The best order of 5 unequal parallel dipoles on a ring

5 classical particles move on a circle of radius 1: 2 of kind A (moment q = 1), 2 of kind B (moment q = 4) and 1 of kind C (moment q = 6). A pair at chord distance r adds qq′/r³. Find the order in the ground state, and enclose its energy E₀.

Bounds, including the cost of other orders, are rounded outwards (lower ones down, upper ones up), and the closest rival's energy down and its slack up. Percentages come from the printed bounds.

Clusters first. Each pair is best off diametrically opposite, which gives AA 1 × 0.125, AB 4 × 0.5, AC 2 × 0.75, BB 1 × 2, BC 2 × 3. So E₀ ≥ 11.625. The sum of a triple's three such pair energies has the minimum (certified as below) AAB 1.616 (×2), AAC 2.255 (×1), ABB 4.212 (×2), ABC 5.805 (×4), BBC 12.226 (×1). Each pair lies in 3 triples, and dividing the total by 3 gives E₀ ≥ 16.45. The 5 clusters of 4, divided by 3, give 22.12.

In a fixed cyclic order a pair's angle θ stays between 0 and 2π, and with r = 2 sin(θ/2) its energy has a second derivative of at least (3/32)qq′. Under shifts δ with Σqδ = 0, the pairs' Taylor terms ½ × (3/32)qq′(δ − δ′)² add up to (3/4)Σqδ², as Σq = 16. So trial angles with net torques G (per radian) bound their whole order by E ≥ E_trial − Σ (1/3)G²/q. Take ABBAC at 0, 65, 152, 217, 288 degrees. For each later particle, a row gives the distance, the pair energy and the torque on that particle, each calculated from the angles.
A₁ | 1.075, 3.2234, 7.59 | 1.941, 0.5473, 0.205 | 1.897, 0.1466, −0.074 | 1.176, 3.6932, −7.625
B₂ | 1.377, 6.1319, 9.692 | 1.941, 0.5473, 0.205 | 1.861, 3.7247, −2.201
B₃ | 1.075, 3.2234, 7.59 | 1.854, 3.7638, 2.281
A₄ | 1.161, 3.83, 8.054
particle | G | slack
A₁ | −0.096 | 0.0031
B₂ | −0.106 | 0.00094
B₃ | 0.026 | 5.6×10⁻⁵
A₄ | −0.333 | 0.037
C₅ | 0.509 | 0.014
The rows' pair energies sum to 7.6105 + 10.4039 + 6.9872 + 3.83. The minimum for ABBAC is therefore in [28.776, 28.832].

trial for ABBAC | lower | upper | gap/E₀
equal spacing | −6 | 31 | 128%
equilibrium rounded to 5° | 27.6 | 29.0 | 4.9%
equilibrium rounded to 1° | 28.776 | 28.832 | 0.19%
equilibrium rounded to 0.1° | 28.82872 | 28.82922 | 0.0017%
Measured from the final upper bound, the cluster bounds leave 60%, 43% and 23%.

The closest rival, ABABC, taken at 0, 64.5, 128.5, 192.6, 288.5, has the torques −0.027, 0.03, −0.035, 0.027, 0.004, so it can't go below its energy less its slack, 29.064 − 0.001 = 29.063. Certifying all 4 orders (up to rotation and reflection) at their equilibria, in interval arithmetic, took under 0.01 s.
rank | order | spacings, each to the nearest degree | E, at least
1 | ABBAC | 65, 87, 65, 72, 72 | 28.82920
2 | ABABC | 65, 64, 64, 96, 71 | 29.064
3 | AABBC | 45, 63, 87, 96, 70 | 29.586
4 | AABCB | 45, 62, 95, 95, 62 | 29.88
The first equilibrium's energy is at most 28.82921. So 28.82920 ≤ E₀ ≤ 28.82921, and the ground state is ABBAC. Any inequivalent order costs at least 0.23 more, about 0.80% of E₀.